Replacing the long-range repulsion in a C₁₂H₁₂ hydrocarbon with one square by a short-range lower bound

The molecule is C₁₂H₁₂, with the SMILES C=CC=C(C=C)C(=C)C1=CC=C1. Its 12 carbons, numbered in that order, have one π orbital each, and the 12 bonds are 1–2–3–4–5–6, 7–8, 9–10–11–12, 4–7, 7–9 and 9–12. The Hamiltonian is H = −Σ tᵢⱼhᵢⱼ + U Σ nᵢ↑nᵢ↓ + Σ Vᵢⱼ(nᵢ − 1)(nⱼ − 1), where hᵢⱼ = Σσ (c†ᵢσ cⱼσ + h.c.) hops along a bond. The hopping tᵢⱼ is 2.6 eV on 1–2, 3–4, 5–6 and 7–8, 2.2 eV on 2–3, 4–5, 4–7 and 7–9, and 2.4 eV on the other bonds, with U = 11.26 eV. The geometry is idealized as flat, with bonds of 1.4 Å, regular rings, radial bonds from the rings and 120° angles in the chains; 1–2–3–4, 2–3–4–7, 3–4–5–6, 3–4–7–8 and 4–7–9–10 are trans. The last sum has each pair of atoms once. At r Å apart, Vᵢⱼ is Ohno's form U/√(1 + (Ur/14.4)²) rounded to 0.01 eV, which at the shortest distances gives 7.59 eV at 1.40 Å, 6.11 eV at 1.98 Å and 5.25 eV at 2.425 Å.

E₀ is the lowest energy of this finite Pariser–Parr–Pople model with 12 π electrons. How much of the repulsion can a short-range model keep, while staying below it as an operator?

Bounds are rounded outwards (lower ones down, upper ones up), and the uniform repulsion W is rounded down. Errors come from the printed numbers.

Up to one-body terms the repulsion is ½Σᵢⱼ Vᵢⱼnᵢnⱼ, with Vᵢᵢ = U. Some of its rows are:
atom 1: 11.26, 7.59, 5.25, 3.67, 3.28, 2.51, 2.87, 2.31, 2.77, 2.24, 2.38, 3.05
atom 2: 7.59, 11.26, 7.59, 5.25, 4.68, 3.28, 3.67, 2.87, 3.28, 2.52, 2.57, 3.38
atom 3: 5.25, 7.59, 11.26, 7.59, 5.25, 3.67, 5.25, 3.67, 4.68, 3.30, 3.31, 4.70
atom 4: 3.67, 5.25, 7.59, 11.26, 7.59, 5.25, 7.59, 5.25, 5.25, 3.60, 3.24, 4.30
atom 5: 3.28, 4.68, 5.25, 7.59, 11.26, 7.59, 5.25, 4.68, 3.67, 2.79, 2.50, 3.08
atom 6: 2.51, 3.28, 3.67, 5.25, 7.59, 11.26, 4.68, 5.25, 3.28, 2.65, 2.28, 2.65

Put xᵢ = nᵢ − 1, so that Σxᵢ = 0; all eigenvalues below are on such neutral vectors. If V − W is positive semidefinite on them, dropping ½x·(V − W)x can only lower the energy. This is Onsager's argument, and it leaves the repulsion W and a one-body potential. The simpler model's ground state, tried in the full H, also gives an upper bound. A uniform on-site W can be as large as V's least eigenvalue, 1.696 eV, whose charge pattern is (0.01, −0.10, 0.21, −0.47, 0.22, −0.07, 0.54, −0.18, −0.47, 0.24, −0.16, 0.21). With W = 1.69 eV, the dropped term's mean in H's numerical ground state is spread over V's eigenvectors as follows.

eigenvalue v | ⟨x²⟩ along it | ½(v − 1.69)⟨x²⟩
1.696 | 0.5941 | 0.002
2.053 | 0.5620 | 0.102
2.758 | 0.5366 | 0.287
3.013 | 0.5807 | 0.384
4.010 | 0.5075 | 0.589
4.603 | 0.3484 | 0.507
4.931 | 0.2886 | 0.468
7.697 | 0.2067 | 0.621
8.856 | 0.1251 | 0.448
14.900 | 0.0903 | 0.596
19.517 | 0.0238 | 0.212

A small semidefinite program then chooses, for each of three ranges, a W that is positive semidefinite on neutral vectors and makes that mean nearly least, and V − W ⪰ 0 is checked exactly after rounding. The longest-ranged W is not shown. The table has each entry where some W isn't 0.

atom or pair | V | W on-site | W up to one bond
1 | 11.26 | 6.29 | 6.26
2 | 11.26 | −0.02 | 4.19
3 | 11.26 | 3.39 | 3.89
4 | 11.26 | 1.05 | 3.68
5 | 11.26 | 2.15 | 4.41
6 | 11.26 | 3.39 | 4.70
7 | 11.26 | 1.27 | 4.28
8 | 11.26 | 4.04 | 5.01
9 | 11.26 | 1.37 | 3.23
10 | 11.26 | 1.43 | 4.66
11 | 11.26 | 3.02 | 5.94
12 | 11.26 | 1.67 | 4.22
1–2 | 7.59 | 0 | 1.92
2–3 | 7.59 | 0 | 0.99
3–4 | 7.59 | 0 | 1.05
4–5 | 7.59 | 0 | 1.13
4–7 | 7.59 | 0 | 1.21
5–6 | 7.59 | 0 | 1.62
7–8 | 7.59 | 0 | 1.70
7–9 | 7.59 | 0 | 1.29
9–10 | 7.59 | 0 | 0.60
9–12 | 7.59 | 0 | 0.67
10–11 | 7.59 | 0 | 1.98
11–12 | 7.59 | 0 | 1.83

Each interacting model's energy is certified by Barta's inequality in Lieb's cone of spin-reflection-positive states, in about 9.6 s. The best determinant found, which breaks spin symmetry with |n↑ − n↓| up to 0.65, gives −23.195 eV, which is 1.603 eV above the last row's upper bound. Errors are measured from that bound, as shares of this correlation energy.

W | largest eigenvalue of V − W | dropped term's mean in H's state | Σ⟨nᵢ↑nᵢ↓⟩ in the simpler model | E₀ ≥ | E₀ ≤ | lower bound's error
none (Hartree) | 19.52 | 7.481 | degenerate | −34.211 | – | 587%
uniform on-site | 17.83 | 4.216 | 2.42 | −29.810 | −23.745 | 313%
on-site | 17.45 | 2.865 | 2.24 | −28.205 | −24.058 | 213%
up to one bond | 12.49 | 1.419 | 2.09 | −26.360 | −24.626 | 97%
up to two bonds | 7.46 | 0.846 | 2.02 | −25.705 | −24.726 | 57%
all of V | 0.00 | 0.000 | 1.93 | −24.799 | −24.798 | –

Cutting V off in the fluctuations x, while keeping the one-body potential, isn't safe. Taking U alone or U and the bonds' Vᵢⱼ as W leaves least eigenvalues of −9.56 and −11.17 eV in V − W, and gives energies of about −14.771 and −35.398 eV, the first of which is above E₀.